Partition function of an Ising ferromagnet on an antiprism over a 7-gon

Spins σ = ±1 on sites a to n have H = −ΣJσσ′ over 28 bonds.
J = 1: ab, ac, am, an, bc, bd, bn, cd, ce, de, df, ef, eg, fg, fh, gh, gi, hi, hj, ij, ik, jk, jl, kl, km, lm, ln, mn
Bound ln Z at kT = 3.

Bounds are rounded outwards (lower ones down, upper ones up), and the gaps between them come from the printed numbers.

As a trial state, keep only the tree ac, bc, cd, de, ef, fg, gh, hi, ij, jk, kl, lm, ln. Correlations multiply along it, with t = tanh(1/3) = 0.3215, so the other bonds' J⟨σσ⟩ are: ab via c, t²; am via cdefghijkl, t¹¹; an via cdefghijkl, t¹¹; bd via c, t²; bn via cdefghijkl, t¹¹; ce via d, t²; df via e, t²; eg via f, t²; fh via g, t²; gi via h, t²; hj via i, t²; ik via j, t²; jl via k, t²; km via l, t²; mn via l, t². Gibbs–Bogoliubov adds (12t² + 3t¹¹)/T to 14 ln 2 + 13 ln cosh(1/3), so ln Z ≥ 10.826. Retuning the tree's correlations gives 11.268, with gh moving most, to 0.65.

If a random tree contains each bond with probability ρ, then H is the mean of tree models with couplings J/ρ, and convexity bounds ln Z from above. With the three trees
ab, bc, bn, cd, ce, df, fg, hi, hj, ik, kl, lm, mn
ac, am, an, bd, cd, ce, fh, gh, hi, ij, ik, km, ln
ab, bc, bd, bn, de, ef, eg, gi, hj, jk, jl, lm, mn
equally likely, ln Z ≤ 14 ln 2 + (22/3) ln cosh(1/2) + (17/3) ln cosh(1) ≤ 13.043. Over all 1,989,806 spanning trees, ρ is the effective resistance: about 0.43 on ab, an, bc, cd, de, ef, fg, gh, hi, ij, jk, kl, lm, mn; about 0.50 on ac, am, bd, bn, ce, df, eg, fh, gi, hj, ik, jl, km, ln. The unrounded values give 12.811.

Any n sites can hold Σρ ≤ n − 1, and within that limit the best ρ evens out |J|/ρ. The densest part is the whole graph, with Σ|J| = 28 for 13 tree bonds. So ln Z ≤ 14 ln 2 + 13 ln cosh(28/39) ≤ 12.801, whatever the signs.

Splitting Z by the relative signs of some spins merges them into one, which feels the sum of their fields. Each line bounds one branch's ln Z with its own best ρ, after any constant ΣJσσ′/T among the merged spins.
a = b: field 2c + d + m + 2n; 1/3 + 13 ln 2 + 12 ln cosh(3/4) ≤ 12.4435
a = −b: field −d + m; −1/3 + 13 ln 2 + 12 ln cosh(23/36) ≤ 10.9762
a = b = e: field 3c + 2d + f + g + m + 2n; 1/3 + 12 ln 2 + 2 ln cosh(1) + 9 ln cosh(7/9) ≤ 12.004
a = b = −e: field c − f − g + m + 2n; 1/3 + 12 ln 2 + 9 ln cosh(20/27) + 2 ln cosh(1/2) ≤ 11.164
a = −b = e: field c + f + g + m; −1/3 + 12 ln 2 + 9 ln cosh(2/3) + 2 ln cosh(1/2) ≤ 10.092
a = −b = −e: field −c − 2d − f − g + m; −1/3 + 12 ln 2 + 9 ln cosh(19/27) + 2 ln cosh(2/3) ≤ 10.466
a = b = e = d: field 4c + 2f + g + m + 2n; 1 + 11 ln 2 + ln cosh(4/3) + 9 ln cosh(7/9) ≤ 11.8173
a = b = e = −d: field 2c + g + m + 2n; −1/3 + 11 ln 2 + 8 ln cosh(17/24) + 2 ln cosh(2/3) ≤ 9.5649
a = b = −e = d: field 2c − g + m + 2n; 1/3 + 11 ln 2 + 8 ln cosh(17/24) + 2 ln cosh(2/3) ≤ 10.2316
a = b = −e = −d: field −2f − g + m + 2n; 1/3 + 11 ln 2 + 9 ln cosh(7/9) ≤ 10.4432
a = −b = e = d: field 2c + 2f + g + m; −1/3 + 11 ln 2 + 8 ln cosh(17/24) + 2 ln cosh(2/3) ≤ 9.5649
a = −b = e = −d: field g + m; −1/3 + 11 ln 2 + 9 ln cosh(17/27) ≤ 8.9685
a = −b = −e = d: field −g + m; −1 + 11 ln 2 + 9 ln cosh(17/27) ≤ 8.3019
a = −b = −e = −d: field −2c − 2f − g + m; 1/3 + 11 ln 2 + 8 ln cosh(17/24) + 2 ln cosh(2/3) ≤ 10.2316
The table sums Z over these branches and those of further splits, giving each its own retuned tree for the lower bound. The spins are picked greedily for the upper bound, in an untimed search. Gaps are relative to ln Z − 14 ln 2, which by enumeration is 2.175.
spins merged | ln Z ≥ | ln Z ≤ | gap | time
ab | 11.323 | 12.651 | 61% | 0.1 s
abe | 11.489 | 12.589 | 51% | 0.3 s
abed | 11.522 | 12.491 | 45% | 0.4 s
abedh | 11.639 | 12.438 | 37% | 0.8 s
abedhk | 11.782 | 12.197 | 19% | 1 s
abedhkl | 11.816 | 12.044 | 10% | 2 s
abedhkli | 11.838 | 11.978 | 6.4% | 3 s

Of 14 rings of 3 bonds, none is frustrated; of 14 rings of 4 bonds, none is frustrated. Enumeration gives the levels −28 (×2), −20 (×28), −16 (×182), −12 (×406), … and ln Z = 11.879. Bethe's choice ρ = 1 gives 11.232, which the bounds already show to be too low. At other temperatures, without branching, ln Z is bounded as follows.
T | tree ≥ | exact | reweighted ≤
12 | 9.75 | 9.81 | 9.92
6 | 9.96 | 10.17 | 10.53
3/2 | 19.40 | 19.46 | 20.08
3/4 | 38.02 | 38.03 | 38.07